Ground-state bootstrap of two coupled Kerr oscillators

Bosonic modes a and b have, with no cut-off on the number of quanta,
  H = a†²a² − 3a†a + b†²b² − 3b†b + (a†b + b†a) + 0.5(a†²b² + b†²a²).
Bound its lowest eigenvalue E₀ on both sides.

Bounds, including derived ones, are rounded outwards (lower ones down, upper ones up). Widths and growth factors come from the printed numbers, and keep two significant digits.

H conserves a†a + b†b. Means are taken in a ground state, averaged over all phase rotations that fix H, (a, b) → (b, a) and complex conjugation, so they are real. The equations of motion are
  [a, H] = 2a†a² + a†b² − 3a + b
  [b, H] = b†a² + 2b†b² + a − 3b
No operator lowers the ground energy, so ⟨O†[H, O]⟩ ≥ 0:
  O = a: −2⟨a†²a²⟩ − ⟨b†²a²⟩ + 3⟨a†a⟩ − ⟨b†a⟩ ≥ 0
  O = a†: 2⟨a†²a²⟩ + ⟨b†²a²⟩ + ⟨a†a⟩ + ⟨b†a⟩ − 3 ≥ 0
  O = a†a: −2⟨b†²a²⟩ − ⟨b†a⟩ ≥ 0
  O = a†b: −⟨a†b†²a³⟩ + 2⟨a†²b†a²b⟩ + ⟨b†³a²b⟩ − 2⟨a†b†²ab²⟩ − ⟨a†b†a²⟩ − ⟨b†²a²⟩ + 4⟨a†b†ab⟩ + ⟨b†²ab⟩ − 2⟨b†²b²⟩ − ⟨b†a⟩ ≥ 0

For a short certificate, H equals −13.5 + Σ v†Gv, where the positive pivots of G's Gaussian elimination show that it is a sum of squares:
  v = (b†b, b†a, a†b, a†a, 1), G = [0.523, −0.0631, −0.0859, −0.0505, −1.77465; −0.0631, 0.0263, 0.025, −0.0859, 0.563; −0.0859, 0.025, 0.0263, −0.0631, 0.5632; −0.0505, −0.0859, −0.0631, 0.523, −1.77465; −1.77465, 0.563, 0.5632, −1.77465, 13.5], pivots ≈ 0.52, 0.019, 7.3×10⁻⁴, 0.065, 0.16
    v†Gv = 0.523a†²a² − 0.149(a†²ab + a†b†a²) + 0.025(a†²b² + b†²a²) − 0.0484a†b†ab − 0.149(a†b†b² + b†²ab) + 0.523b†²b² − 3a†a + (a†b + b†a) − 3b†b + 13.5
  v = (b², ab, a²), G = [0.477, 0.149, 0.475; 0.149, 0.0484, 0.149; 0.475, 0.149, 0.477], pivots ≈ 0.48, 0.0019, 0.0038
    v†Gv = 0.477a†²a² + 0.149(a†²ab + a†b†a²) + 0.475(a†²b² + b†²a²) + 0.0484a†b†ab + 0.149(a†b†b² + b†²ab) + 0.477b†²b²
So E₀ ≥ −13.5.

By themselves, squares O†O with O above degree 2 add nothing, since their leading terms can't cancel. They count in the rows that impose both ⟨O†O⟩ ≥ 0 and ⟨O†[H, O]⟩ ≥ 0. The table has the least and greatest ⟨H⟩ that the constraints allow, for all O up to a degree, from exactly checked semidefinite duals. The width between them is relative to 1.93, the best upper bound's gain over the best coherent state, whose energy is about −9.5.

constraints | free moments | lower | upper | width | seconds
squares only | 6 | −13.25 | none | — | 0.08
both, degree 2 | 11 | −13.25 | −2.74 | 5.4 | 0.2
both, degree 3 | 18 | −12.31 | −4.50 | 4.0 | 0.4
both, degree 4 | 26 | −11.464 | −9.477 | 1.0 | 0.7
both, degree 5 | 36 | −11.451 | −11.24 | 0.11 | 1
both, degree 6 | 47 | −11.43303562 | −11.377 | 0.029 | 3
both, degree 7 | 60 | −11.43303562 | −11.43303561 | 5.2×10⁻⁹ | 10

A trial state with 30 oscillator states a mode gives E₀ ≤ −11.43303561. With constraints left out at degree 6, and a looser tolerance that alone can cost up to 2×10⁻⁸, each bound's distance from the opposite end of the best interval, [−11.43303562, −11.43303561], grows by the factor in brackets:

restriction | lower | upper
O above degree 2 only annihilates | −13.25 (×1.8×10⁸) | −2.74 (×160)
O above degree 2 has at most one creation operator | −11.75 (×3.2×10⁷) | −2.98 (×150)
no O above degree 2 mixes modes | −12.91 (×1.5×10⁸) | −3.89 (×130)
⟨O†[H, O]⟩ ≥ 0 only to degree 5, stationarity kept | −11.43303563 (×2.0) | −11.32 (×2.0)
⟨O†O⟩ only to degree 5 | −11.43303563 (×2.0) | −11.338 (×1.7)

With ⟨H⟩ at most the trial state's energy, the constraints bound other means, beside uncertified values.

mean of | certified at degree 6 | an optimum with squares only
a†a | [2.99999, 3.00001] | 3.43
a†²a² | [6.94721, 6.94722] | 8.64
a†b + b†a | [−1.45613, −1.45612] | −1.91
a†b†ab | [8.05278, 8.05279] | 12.03

The best coherent state, rounded to a = −1.4 + 1.1i and b = 1.3 + 1.2i, gives E₀ ≤ −9.476. On the Fock states |1, 5⟩, |2, 4⟩, |3, 3⟩, |4, 2⟩, |5, 1⟩,
  H = [2, √10, √30, 0, 0; √10, −4, 2√3, 6, 0; √30, 2√3, −6, 2√3, √30; 0, 6, 2√3, −4, √10; 0, 0, √30, √10, 2],
and the vector (−0.37, −0.17, 1, −0.17, −0.37) gives E₀ ≤ −11.26. The ratio ⟨a†²a²⟩/⟨a†a⟩² is in [0.7719, 0.7720], so the number distribution is narrower than Poisson's. The covariance of a†a and b†b is negative, in [−0.94729, −0.94715].